Lehmann's bounds on two ¹Σ⁺ levels of LiHeH⁴⁺ (line with spacings R and 5R/4, R = 1.25 bohr)

Two electrons move in the continuum around fixed nuclei: Li, H and He lie on a line in that order, with spacings R and 5R/4, where R = 1.25. In atomic units Ĥ = h₁ + h₂ + 1/r₁₂, with h = −∇²/2 − 3/r_Li − 1/r_H − 2/r_He. Energies omit the nuclear repulsion, 3/1.25 + 2/1.563 + 6/2.813 ≈ 5.813. The point group is C∞v, of whose rotations about the z axis only multiples of 45° are used to sort the states. In the sector ¹Σ⁺ (totally symmetric), the levels are E₀ ≤ E₁ ≤ …, with each multiplet counted once. Enclose the lowest few together.

Energy bounds are rounded outwards (lower ones and ρ down, upper ones up), and certified gaps are rounded up. The height above E₀ and its percentage come from the printed bounds.

The states of h below −0.87 are counted by the eigenvalues above 1 of its Birman–Schwinger kernel. Expanding that in 1950 Sturmians, with a bound on the rest, shows that eigenvalue number 29 is at most 0.98, so there are only 28: 10×σ + 5×π + 3×δ + φ. Gaussian orbitals |i⟩ approximate those, and 3×π + 6×σ + δ more allow for correlation. Bounds on their residuals prove h ≥ Σ eᵢ|i⟩⟨i| − 0.87(1 − P), where P projects on all 42. These are the main ones used below, with their radius about the centre of charge, their mean inverse distance from each kind of centre (which shows where they sit) and their e:

orbital | √⟨r²⟩ | ⟨1/r_Li⟩ | ⟨1/r_H⟩ | ⟨1/r_He⟩ | e
1σ | 1.24 | 2.96 | 0.85 | 0.36 | −6.039
2σ | 1.55 | 0.50 | 0.95 | 1.63 | −3.871
3σ | 1.41 | 0.82 | 1.25 | 1.07 | −3.099
4σ | 2.4 | 0.81 | 0.51 | 0.31 | −2.132
5σ | 2.7 | 0.45 | 0.55 | 0.50 | −1.710
6σ | 2.2 | 0.61 | 0.60 | 0.67 | −1.509

Without repulsion a configuration has its bare energy, the sum of its e. A state with an electron outside P is only known to lie above −6.039 − 0.87 = −6.909, a ceiling on every bound from these orbitals. Bazley's projection restores part of the repulsion: by Cauchy–Schwarz, 1/r₁₂ is at least the operator that is (Q r₁₂ Q)⁻¹ on a set Q of configurations and 0 elsewhere, so that replacement lowers every level.

Alone in Q, a configuration is lifted by 1/⟨r₁₂⟩, which is less than its true ⟨1/r₁₂⟩, while the others stay at their bare energies. The lowest few are:

sector | configuration | bare | ⟨r₁₂⟩ | bare + 1/⟨r₁₂⟩ | ⟨1/r₁₂⟩
¹Σ⁺ | (1σ)² | −6.039 − 6.039 = −12.078 | 0.7411 | −10.73 | 1.85
¹Σ⁺ | 1σ 2σ | −6.039 − 3.871 = −9.910 | 2.395 | −9.49 | 0.515
¹Σ⁺ | 1σ 3σ | −6.039 − 3.099 = −9.138 | 1.822 | −8.59 | 0.833
¹Σ⁺ | 1σ 4σ | −6.039 − 2.132 = −8.171 | 1.807 | −7.62 | 0.773
¹Σ⁺ | 1σ 5σ | −6.039 − 1.710 = −7.749 | 2.867 | −7.40 | 0.455
¹Σ⁺ | (2σ)² | −3.871 − 3.871 = −7.742 | 1.322 | −6.99 | 1.04
¹Σ⁺ | 1σ 6σ | −6.039 − 1.509 = −7.548 | 2.525 | −7.15 | 0.594

That projection supplies a ρ ≤ Eₙ. Take the lowest n Ritz functions ψ of K correlated Gaussians, with upper bounds λ and residuals r = (Ĥ − λ)ψ. If their matrix of (Ĥ − x)(Ĥ − ρ) has k negative eigenvalues, then at least k levels lie between x and ρ, so Eₙ₋ₖ > x. That is Lehmann's bound. Even with half its kinetic energy, h is certified to stay above −12. So with T the electrons' kinetic energy and any s > 0, Ĥ + c ≥ (T + s)/2 for c = 24 + s/2. Dividing the product by Ĥ + c gives a weighted bound, in which (ρ + c)μ takes the place of ‖r‖² when x is near λ, for a certified μ ≥ 2⟨r|(T + s)⁻¹|r⟩. For comparison, "one by one" estimates the gap from applying that to single functions from the top down, each taking as its ρ the better of the result for the level above and Bazley's bound on it.

¹Σ⁺ has 16·17/2 (σ⊗σ) + 8·9/2 (π⊗π) + 4·5/2 (δ⊗δ) + 1·2/2 (φ⊗φ) = 183 configurations. With Q made from the lowest orbitals:

orbitals | size of Q | E₀ ≥ | E₁ ≥ | E₂ ≥
1 | 1 | −10.729 | −9.910 | −9.138
2 | 3 | −10.722 | −9.484 | −9.138
3 | 6 | −10.701 | −9.465 | −8.473
5 | 7 | −10.698 | −9.465 | −8.472
8 | 13 | −10.671 | −9.463 | −8.469
12 | 25 | −10.662 | −9.461 | −8.438
18 | 47 | −10.653 | −9.460 | −8.431
28 | 77 | −10.648 | −9.459 | −8.423
36 | 121 | −10.600 | −9.457 | −8.404
42 | 183 | −10.515 | −9.451 | −8.359

Take n = 2, ρ = −8.359, s = 5 and c = 26.5. In brackets is each Ritz value's gap to its weighted lower bound, with both rounded outwards:

K | λ₀ | λ₁ | seconds
8 | −10.288 (1.556) | −9.341 (2.414) | 0.1
16 | −10.372 (0.402) | −9.412 (0.888) | 0.3
32 | −10.389 (0.068) | −9.435 (0.174) | 0.5
64 | −10.3923 (0.0065) | −9.440 (0.027) | 1.7
128 | −10.39264 (0.00074) | −9.4407 (0.0021) | 5.6
256 | −10.392671 (0.000054) | −9.44080 (0.00018) | 25

At K = 256, the certified gaps compare with the estimates from the matrix's diagonal alone:

level | ‖r‖²/(ρ − λ) | unweighted gap | μ(ρ + c)/(ρ − λ) | weighted gap | one by one
E₀ | 0.448/2.033671 ≈ 0.22 | 0.23 | 6.04×10⁻⁶·18.141/2.033671 ≈ 5.4×10⁻⁵ | 0.000054 | 0.00011
E₁ | 0.451/1.08180 ≈ 0.42 | 0.42 | 1.06×10⁻⁵·18.141/1.08180 ≈ 0.00018 | 0.00018 | 0.00018

level | leading configurations (uncertified) | best enclosure | height above E₀
E₀ | (1σ)² 95% | [−10.392725, −10.392671] | —
E₁ | 1σ 2σ 93%, 1σ 3σ 5% | [−9.44098, −9.44080] | [0.951691, 0.951925] (±0.012%)